The second electron miniband of a GaAs/AlGaAs superlattice with eight layers in 31.5 nm

At zero in-plane momentum, an electron's envelope u(z) has H = −(d/dz) p (d/dz) + V, with p = (38.1/m) meV nm² for a relative mass m. These model layers repeat without end:

layer | material | d (nm) | V (meV) | m
1 | Al0.4Ga0.6As | 2.5 | 330 | 0.1
2 | GaAs | 5 | 0 | 0.067
3 | Al0.4Ga0.6As | 2 | 330 | 0.1
4 | GaAs | 7 | 0 | 0.067
5 | Al0.1Ga0.9As | 2 | 85 | 0.075
6 | Al0.4Ga0.6As | 2 | 330 | 0.1
7 | GaAs | 8 | 0 | 0.067
8 | Al0.1Ga0.9As | 3 | 85 | 0.075

Enclose miniband 2 for all Bloch vectors, in meV.

All bounds are rounded outwards (lower ones down, upper ones up). Widths, gaps and percentages come from the printed bounds.

A free (Neumann) cut lets u jump, so it can only lower the levels. A hard (Dirichlet) one forces u = 0, and can only raise them. Neither leaves any dependence on the Bloch vector. Cutting all eight interfaces leaves boxes with levels V + p(jπ/d)², from j = 0 if free and j = 1 if hard. Here p ≈ 381.0, 568.66, 381.0, 568.66, 508.0, 381.0, 568.66, 508.0 and pπ²/d² ≈ 601.7, 224.5, 940.1, 114.5, 1253, 940.1, 87.69, 557.1. Rounded outwards, the free levels start 0, 0, 0 and the hard ones 88, 115, 225.

Cutting through the middles of layers 1, 3 and 6 leaves three wells.

between layers | lowest free levels ≥ | lowest hard levels ≤
1 and 3 | 67.81 | 101.23
3 and 6 | 39.81, 151.50 | 50.52, 197.60
6 and 1 | 33.58, 126.17 | 40.14, 152.06

Sorted, these put miniband 2 in [39.81, 50.52] and miniband 3 above 67.81, which proves a gap between them.

Each level is certified by a count. A layer's solution with end values u and w gives ⟨H − E⟩ = a(u² + w²) − 2buw, where q = √(|E − V|/p), a = pq cot qd and b = pq/sin qd (hyperbolic if E < V). Adding these forms gives an exact Schur complement, a cyclic matrix in which neighbouring interfaces couple by −b (the last by +b if u is antiperiodic). So the levels below E number Σ ⌊qd/π⌋, over layers with E > V, plus that matrix's negative pivots (Wittrick–Williams).

By Floquet theory the bottom of miniband 2 is the second antiperiodic level. At E = 44.56, with p and q unrounded in the later columns:

layer | E − V | q | qd | a | b
1 | −285.44 | 0.8656 | 2.164 | 338.597 | 76.781
2 | 44.56 | 0.2799 | 1.400 | 27.514 | 161.544
3 | −285.44 | 0.8656 | 1.731 | 351.130 | 120.580
4 | 44.56 | 0.2799 | 1.960 | −65.192 | 172.016
5 | −40.44 | 0.2821 | 0.564 | 280.405 | 241.004
6 | −285.44 | 0.8656 | 1.731 | 351.130 | 120.580
7 | 44.56 | 0.2799 | 2.239 | −125.760 | 202.867
8 | −40.44 | 0.2821 | 0.846 | 207.965 | 150.685

From the interface before layer 1, the diagonal is 546.562, 366.111, 378.644, 285.938, 215.213, 631.535, 225.370, 82.205 and the corner entry 150.685. These rounded entries have pivots 547, 355, 305, 238, 91.0, −6.4, 2484, 0.90, of the same signs as the exact ones, so the count is 0 + 1 = 1 and the bottom is above 44.56.

The top of miniband 2 is the second periodic level. At E = 44.77:

layer | E − V | q | qd | a | b
1 | −285.23 | 0.8652 | 2.163 | 338.4867 | 76.8156
2 | 44.77 | 0.2806 | 1.403 | 27.0376 | 161.8326
3 | −285.23 | 0.8652 | 1.730 | 351.0288 | 120.6175
4 | 44.77 | 0.2806 | 1.964 | −66.2066 | 172.7486
5 | −40.23 | 0.2814 | 0.563 | 280.2702 | 241.0696
6 | −285.23 | 0.8652 | 1.730 | 351.0288 | 120.6175
7 | 44.77 | 0.2806 | 2.245 | −127.4277 | 204.1974
8 | −40.23 | 0.2814 | 0.844 | 207.7729 | 150.7738

From the interface before layer 1, the diagonal is 546.2596, 365.5243, 378.0664, 284.8222, 214.0636, 631.2990, 223.6011, 80.3452 and the corner entry −150.7738. These rounded entries have pivots 546, 355, 304, 237, 88.1, −28.0, 744, −0.34, of the same signs as the exact ones, so the count is 0 + 2 = 2 and the top is below 44.77.

Bisecting on the same count gives the levels for each choice of cut:

cut at | bottom ≥ | top ≤ | excess over the last row's width | time
every interface | 0 | 115 | 5.6×10⁴% | –
every barrier | 39.81 | 50.52 | 5124% | 0.4 s
middle of layer 1 only | 44.540 | 44.776 | 15% | 0.1 s on average
middle of layer 2 only | 43.97 | 45.39 | 593% | –
middle of layer 3 only | 41.69 | 49.24 | 3583% | –
middle of layer 4 only | 40.3 | 81.3 | 2.0×10⁴% | –
middle of layer 5 only | 36.5 | 57.8 | 1.0×10⁴% | –
middle of layer 6 only | 42.89 | 45.53 | 1188% | –
middle of layer 7 only | 41.0 | 82.4 | 2.0×10⁴% | –
middle of layer 8 only | 44.30 | 47.18 | 1305% | –
no cut | 44.564 | 44.769 | – | 0.1 s

The free cut in layer 3 loses about 2.9 at the bottom. Adding γu² just after it and subtracting γu² just before it changes nothing in the uncut crystal, but makes the bound 43.497 at γ = 100, 44.562 at γ = 200 and 36.403 at γ = 400 meV nm. These γ are chosen from the uncut crystal's edge state, as about half, once and twice its p(du/dz)/u ≈ 199 there.

With no cut, the bottom is also at most 44.565 and the top at least 44.768, so the width lies in [0.203, 0.205]. Miniband 1 ends in [36.398, 36.399], so the gap below lies in [8.165, 8.167]. Miniband 3 starts in [82.574, 82.575], so the gap above lies in [37.805, 37.807].